Adsorption–desorption dynamics of a gas of hard rods

Each site of an infinite chain is empty (0) or holds a particle (1). There may be no pair of particles at distance 1. A configuration's weight has a factor 6 for each particle. A particle leaves at rate 1, and an empty site fills at the rate new weight/old weight. Bound the generator's gap Δ in equilibrium.

All bounds are rounded outwards (lower ones down, upper ones up). The percentage width comes from the printed bounds, as does the percentage after “at least”, which is rounded down.

Minus the generator is H = Σhᵢ, where hᵢ flips site i (the dot), and is a projector times the sum g of its two rates:
context | 0 → 1 | 1 → 0 | g
0·0 | 6 | 1 | 7
Elsewhere its value is forced.
The moves connect all fillings of 2 or more sites, so only constants are invariant.

Path coupling gives Δ ≥ κ if a one-site difference between two copies always heals faster, by κ, than it spreads. It spreads to a neighbour at the difference of that neighbour's two flip rates. The worst contexts, one for each net rate:
context | healing rate | spreading rates at offsets −1,1 | net
10·01 | 7 | 0, 0 | 7
00·01 | 7 | 6, 0 | 1
00·00 | 7 | 6, 6 | −5
So it fails.

On 2 free sites (in parentheses) between fixed ones, the nonzero blocks of H are
0(00,01,10)0: [[12,−6,−6], [−1,1,0], [−1,0,1]], eigenvalues 0, 1, 13
0(00,10)1 (and 1 more with this spectrum): [[6,−6], [−1,1]], eigenvalues 0, 7

On 3 free sites, the nonzero blocks of H are
0(000,001,010,100,101)0: [[18,−6,−6,−6,0], [−1,7,0,0,−6], [−1,0,1,0,0], [−1,0,0,7,−6], [0,−1,0,−1,2]], characteristic polynomial x(x − 7)(x³ − 28x² + 173x − 110), eigenvalues 0, 0.717, 7, 7.93, 19.4
0(000,010,100)1 (and 1 more with this spectrum): [[12,−6,−6], [−1,1,0], [−1,0,1]], eigenvalues 0, 1, 13
1(000,010)1: [[6,−6], [−1,1]], eigenvalues 0, 7

The transfer matrix on 0, 1 is [[1,6], [1,0]]. From (x + 2)(x − 3) = 0 its top eigenvalue is 3, with left vector (1, 2) and right (3, 1). So P(00) = 1/5, P(01) = 2/5, P(10) = 2/5.

Upper bounds. A test function Σₓe^(ikx)uₓ gives Δ ≤ f/S, its Dirichlet form over its variance, per site. Below, [w] is 1 where the string w occurs and 0 elsewhere. For u = [0] at k = π, f sums probability × rate × |change|² over one direction of each move that contributes: (1→0) 2/5 × 1 × 1. S is the Fourier sum of the covariances at all distances. The best few distinct bounds from each length of string, with k the best multiple of π/2 or π/3 for each u:
u | mean | covariance at distance 0, 1, … | k | S | f | Δ ≤
[0] | 3/5 | 6/25, −4/25, 8/75 | π | 6/5 | 2/5 | 1/3
[00] | 1/5 | 4/25, 2/75, −4/225 | 2π/3 | 6/35 | 2/5 | 7/3
[01] | 2/5 | 6/25, −4/25, 8/75 | π | 6/5 | 2/5 | 1/3
[010] | 2/5 | 6/25, −4/25, 8/75 | π | 6/5 | 2/5 | 1/3
[101] | 4/15 | 44/225, −16/225, 8/75 | π | 44/45 | 8/9 | 10/11
[0101] | 4/15 | 44/225, −16/225, 8/75, −16/225 | π | 44/45 | 8/9 | 10/11
Optimizing u on 2, 3, 4, 7, 9 sites (1, 2, 3, 13, 34 parameters, 0.06 s) gives Δ ≤ 1/3, 0.227999, 0.227999, 0.227999, 0.227999 at k = π.

Lower bounds. Let εₘ be the least nonzero level of m consecutive terms with the worst fixed boundary. Terms more than 1 apart commute, so their products are ≥ 0, and ‖h‖ ≤ 7. Squaring the block and adding its translates, as Knabe did, then gives Δ ≥ (mεₘ − 7)/(m − 1), which no length below makes positive. More flexibly, a semidefinite program makes Σᵢⱼhᵢhⱼ/(m − |i − j|) − γΣhᵢ/m + Y⊗1 − 1⊗Y ≥ 0 on the block, where Y acts on the excited states of m − 1 terms, within each class of strings that they connect. Over all translates Y cancels and only distant products are missing, so H² ≥ γH and Δ ≥ γ.
m | largest matrix | εₘ ≥ | that boundary | unknowns in Y | γ | seconds
2 | 3 | 1 | 0…0 | 1 | fails (≈ −5.0) | <0.01
3 | 5 | 0.7168 | 0…0 | 5 | fails (≈ −0.55) | 0.01
4 | 8 | 0.5819 | 0…0 | 17 | 0.227998 | 0.02
5 | 13 | 0.4882 | 0…0 | – | not run | <0.01
6 | 21 | 0.4300 | 0…0 | – | not run | <0.01
7 | 34 | 0.3879 | 0…0 | – | not run | <0.01
8 | 55 | 0.3583 | 0…0 | – | not run | <0.01
9 | 89 | 0.3358 | 0…0 | – | not run | 0.01

What mattered at m = 4. Each version of that inequality is limited by a worst block state (uncertified), whose products at distance 0, 1, … add up to about the best γ, in units of its energy. With Y = 0 it has 20, 30, 30, 20% of its energy on successive terms, whereas Y forces equal shares.
version | products by distance | γ
Y = 0 | 7.000, −9.044, 0.784, ≈0 | none
no products beyond distance 1 | 7.000, −9.287 | none
full | 7.000, −7.658, 0.886, ≈0 | 0.227998

So 0.227998 ≤ Δ ≤ 0.227999, a width of under 0.001% of the upper bound. The level ε₉ exceeds Δ by at least 47%.